Charge transfer with four strictly correlated electrons on 9 sites of a square lattice

A finite lattice model has four electrons, at most one per site. The sites are A (0,0), B (0,1), C (1,1), D (2,1), E (1,2), F (2,2), G (3,2), H (0,3), J (3,3):

  A
  B C D
    E F G
  H     J

The softened Coulomb pair energy 240/(r + 1) is rounded to w = 120, 99, 80, 74, 63, 60, 58, 52, 46 at squared distances r² = 1, 2, 4, 5, 8, 9, 10, 13, 18. For 0 ≤ x ≤ 0.7 the mean occupations are ρ = A 0.3, B 0.3, C 0.6, D 1 − x, E 0.4, F 0.7 − x, G 0.4, H 0.1 + x, J 0.2 + x. A plan is a mixture of configurations (lists of occupied sites) with these means, and V(x) is the least mean repulsion of any plan.

The pair energies are
    B   C   D   E   F   G  H   J
A 120  99  74  74  63  52 60  46
B     120  80  99  74  58 80  52
C         120 120  99  74 74  63
D              99 120  99 63  74
E                 120  80 99  74
F                     120 74  99
G                         58 120
H                             60

Lower bounds. For a potential u on the sites, let c be the least of repulsion minus summed u over the 126 configurations. Averaging over a plan gives V(x) ≥ c + Σ u_i ρ_i(x), a line of slope u_H + u_J − u_D − u_F. Each u below is optimal at the stated x, and a configuration that attains c is in brackets.
1. At x = 0, u = (25, 62, 139, 146, 114, 150, 78, 0, 25) has c = 575 − 460 = 115 (ACDF) and Σuρ = 442.3 − 271x, so V ≥ 557.3 − 271x.
2. At x = 0.7, u = (0, 37, 82, 52, 88, 67, 47, 19, 32) has c = 417 − 148 = 269 (ACGH) and Σuρ = 221.5 − 68x, so V ≥ 490.5 − 68x.
3. Lines 1 and 2 cross at x ≈ 0.33, where u = (7, 44, 103, 88, 86, 99, 37, 0, 0) has c = 469 − 209 = 260 (ACFH) and Σuρ = 283.6 − 187x, so V ≥ 543.6 − 187x.
4. Lines 1 and 3 cross at x ≈ 0.16, where u = (22, 59, 132, 125, 100, 122, 60, 0, 22) has c = 507 − 336 = 171 (ACFG) and Σuρ = 382.3 − 225x, so V ≥ 553.3 − 225x.
5. Lines 2 and 3 cross at x ≈ 0.45, where u = (1, 38, 85, 69, 71, 83, 64, 0, 33) has c = 469 − 202 = 267 (ACFJ) and Σuρ = 250.4 − 119x, so V ≥ 517.4 − 119x.
6. Lines 1 and 4 cross at x ≈ 0.09, where u = (25, 62, 138, 134, 113, 138, 66, 0, 25) has c = 575 − 435 = 140 (ACDF) and Σuρ = 416.1 − 247x, so V ≥ 556.1 − 247x.
7. Lines 3 and 4 cross at x ≈ 0.26, where u = (7, 44, 116, 109, 99, 120, 58, 0, 21) has c = 469 − 264 = 205 (ACFJ) and Σuρ = 344.9 − 208x, so V ≥ 549.9 − 208x.
8. Lines 3 and 5 cross at x ≈ 0.39, where u = (4, 41, 91, 75, 74, 86, 34, 0, 0) has c = 469 − 181 = 288 (ACFH) and Σuρ = 246.5 − 161x, so V ≥ 534.5 − 161x.
9. Lines 2 and 5 cross at x ≈ 0.53, where u = (0, 37, 83, 67, 88, 82, 62, 18, 32) has c = 417 − 163 = 254 (ACGH) and Σuρ = 253.5 − 99x, so V ≥ 507.5 − 99x.
10. Lines 4 and 6 cross at x ≈ 0.13, where u = (25, 62, 138, 134, 103, 128, 66, 0, 25) has c = 575 − 425 = 150 (ACDF) and Σuρ = 405.1 − 237x, so V ≥ 555.1 − 237x.
11. Lines 5 and 8 cross at x ≈ 0.41, where u = (4, 41, 91, 75, 74, 86, 67, 0, 33) has c = 469 − 214 = 255 (ACFJ) and Σuρ = 266.3 − 128x, so V ≥ 521.3 − 128x.
12. Lines 5 and 9 cross at x ≈ 0.50, where u = (0, 37, 95, 67, 82, 82, 62, 0, 32) has c = 499 − 239 = 260 (ACEG) and Σuρ = 256.5 − 117x, so V ≥ 516.5 − 117x.
13. Lines 2 and 9 cross at x ≈ 0.55, where u = (0, 37, 82, 66, 88, 81, 61, 19, 32) has c = 417 − 162 = 255 (ACGH) and Σuρ = 250.9 − 96x, so V ≥ 505.9 − 96x.

Upper bounds. At both ends, and wherever the highest line changes, a plan attains it:
x = 0: 0.2 ACDF + 0.2 BDEG + 0.2 CDFJ + 0.1 ADEF + 0.1 BDFG + 0.1 CDEG + 0.1 CDFH costs 0.2·575 + 0.2·515 + 0.2·575 + 0.1·550 + 0.1·551 + 0.1·592 + 0.1·550 = 557.3.
Lines 1 and 6, x = 1.2/24 = 0.05: 0.3 BDEG + 0.25 CDFJ + 0.15 ACDF + 0.15 CDFH + 0.05 ACFG + 0.05 ADEF + 0.05 ADEG costs 0.3·515 + 0.25·575 + 0.15·575 + 0.15·550 + 0.05·507 + 0.05·550 + 0.05·478 = 543.75.
Lines 6 and 10, x = 1/10 = 0.1: 0.2 BDEG + 0.2 CDFH + 0.1 ACDF + 0.1 ACFG + 0.1 ADEG + 0.1 BDFJ + 0.1 CDEJ + 0.1 CDFJ costs 0.2·515 + 0.2·550 + 0.1·575 + 0.1·507 + 0.1·478 + 0.1·499 + 0.1·550 + 0.1·575 = 531.4.
Lines 10 and 4, x = 1.8/12 = 0.15: 0.25 CDFH + 0.15 ACFG + 0.15 ADEG + 0.15 BDFJ + 0.15 CDEJ + 0.1 BDEG + 0.05 BCDJ costs 0.25·550 + 0.15·507 + 0.15·478 + 0.15·499 + 0.15·550 + 0.1·515 + 0.05·509 = 519.55.
Lines 4 and 7, x = 3.4/17 = 0.2: 0.2 ACFJ + 0.2 BDEG + 0.2 CDFH + 0.1 ADEG + 0.1 BDFJ + 0.1 CDEJ + 0.1 CDGH costs 0.2·469 + 0.2·515 + 0.2·550 + 0.1·478 + 0.1·499 + 0.1·550 + 0.1·488 = 508.3.
Lines 7 and 3, x = 6.3/21 = 0.3: 0.2 ACFJ + 0.2 BDEJ + 0.2 CDGH + 0.1 ADEJ + 0.1 BDEG + 0.1 CDFH + 0.1 CFGH costs 0.2·469 + 0.2·478 + 0.2·488 + 0.1·441 + 0.1·515 + 0.1·550 + 0.1·499 = 487.5.
Lines 3 and 8, x = 9.1/26 = 0.35: 0.3 BDEJ + 0.25 CDGH + 0.15 ACFJ + 0.15 CFGH + 0.1 ADEJ + 0.05 ACFH costs 0.3·478 + 0.25·488 + 0.15·469 + 0.15·499 + 0.1·441 + 0.05·469 = 478.15.
Lines 8 and 11, x = 13.2/33 = 0.4: 0.3 BDEJ + 0.2 CFGH + 0.1 ACFJ + 0.1 ACGH + 0.1 ADEJ + 0.1 CDGH + 0.1 CDHJ costs 0.3·478 + 0.2·499 + 0.1·469 + 0.1·417 + 0.1·441 + 0.1·488 + 0.1·454 = 470.1.
Lines 11 and 5, x = 3.9/9 = 13/30: 4/15 BDEJ + 7/30 CFGH + 1/6 CDHJ + 2/15 ACGH + 2/15 ADEJ + 1/30 ACFJ + 1/30 BCGJ costs (4/15)·478 + (7/30)·499 + (1/6)·454 + (2/15)·417 + (2/15)·441 + (1/30)·469 + (1/30)·487 = 2795/6.
Lines 5 and 12, x = 0.9/2 = 0.45: 0.3 BDEJ + 0.2 CFGH + 0.15 ACGH + 0.15 CDHJ + 0.1 ADEJ + 0.05 ACFJ + 0.05 CGHJ costs 0.3·478 + 0.2·499 + 0.15·417 + 0.15·454 + 0.1·441 + 0.05·469 + 0.05·449 = 463.85.
Lines 12 and 9, x = 9/18 = 0.5: 0.3 BDEJ + 0.2 ACGH + 0.1 ADEJ + 0.1 CDHJ + 0.1 CFGH + 0.1 CFHJ + 0.1 CGHJ costs 0.3·478 + 0.2·417 + 0.1·441 + 0.1·454 + 0.1·499 + 0.1·469 + 0.1·449 = 458.
Lines 9 and 13, x = 1.6/3 = 8/15: 4/15 BDEJ + 0.2 ACGH + 1/6 CFHJ + 2/15 CGHJ + 0.1 ADEJ + 1/15 CDHJ + 1/30 BDGH + 1/30 CEGH costs (4/15)·478 + 0.2·417 + (1/6)·469 + (2/15)·449 + 0.1·441 + (1/15)·454 + (1/30)·438 + (1/30)·505 = 454.7.
Lines 13 and 2, x = 15.4/28 = 0.55: 0.3 BDEJ + 0.2 ACGH + 0.15 CFHJ + 0.15 CGHJ + 0.1 CDHJ + 0.05 ADEJ + 0.05 AEGH costs 0.3·478 + 0.2·417 + 0.15·469 + 0.15·449 + 0.1·454 + 0.05·441 + 0.05·423 = 453.1.
x = 0.7: 0.3 CGHJ + 0.2 ACHJ + 0.2 BDEJ + 0.1 AEGH + 0.1 BDHJ + 0.1 CEHJ costs 0.3·449 + 0.2·402 + 0.2·478 + 0.1·423 + 0.1·409 + 0.1·490 = 442.9.
Mixing neighbouring plans attains it in between, so V is exact throughout. Its greatest sag below its end-to-end chord is 21.95, and relative to that the largest gap was 64% with 2 lines, 19% with 3 or 4, 4.3% with 5 or 6, 4.2% with 7, 3.0% with 8, 1.2% with 9, 1.1% with 10, 0.41% with 11 and 0.21% with 12.

At a kink two potentials are optimal, so their difference stops a combination of counts n from fluctuating:
x | slope | in every optimal plan
0.05 | −271 → −247 | 12n(DFG) + n(CE) = 25
0.1 | −247 → −237 | n(EF) = 1
0.15 | −237 → −225 | n(H) − n(CFG) − 2n(D) = −3
0.2 | −225 → −208 | 16n(H) + 15n(EJ) + 14n(FG) + n(AB) = 30, and also n(ABCD) = 2
0.3 | −208 → −187 | 21n(ABH) + 8n(CE) = 29
0.35 | −187 → −161 | 3n(HJ) − 9n(CE) − 10n(DF) = −16, and also n(DF) = 1
0.4 | −161 → −128 | n(GJ) = 1
13/30 | −128 → −119 | n(HJ) − n(CD) = 0
0.45 | −119 → −117 | 12n(E) + 11n(C) + n(H) − n(DG) = 11
0.5 | −117 → −99 | 3n(H) + n(E) − 2n(C) = 1, and also n(EH) = 1
8/15 | −99 → −96 | 2n(H) + n(ABEJ) = 3
0.55 | −96 → −68 | n(DFG) = 1
For any bias b between −161 and −128, V(x) − bx is least at x = 0.4.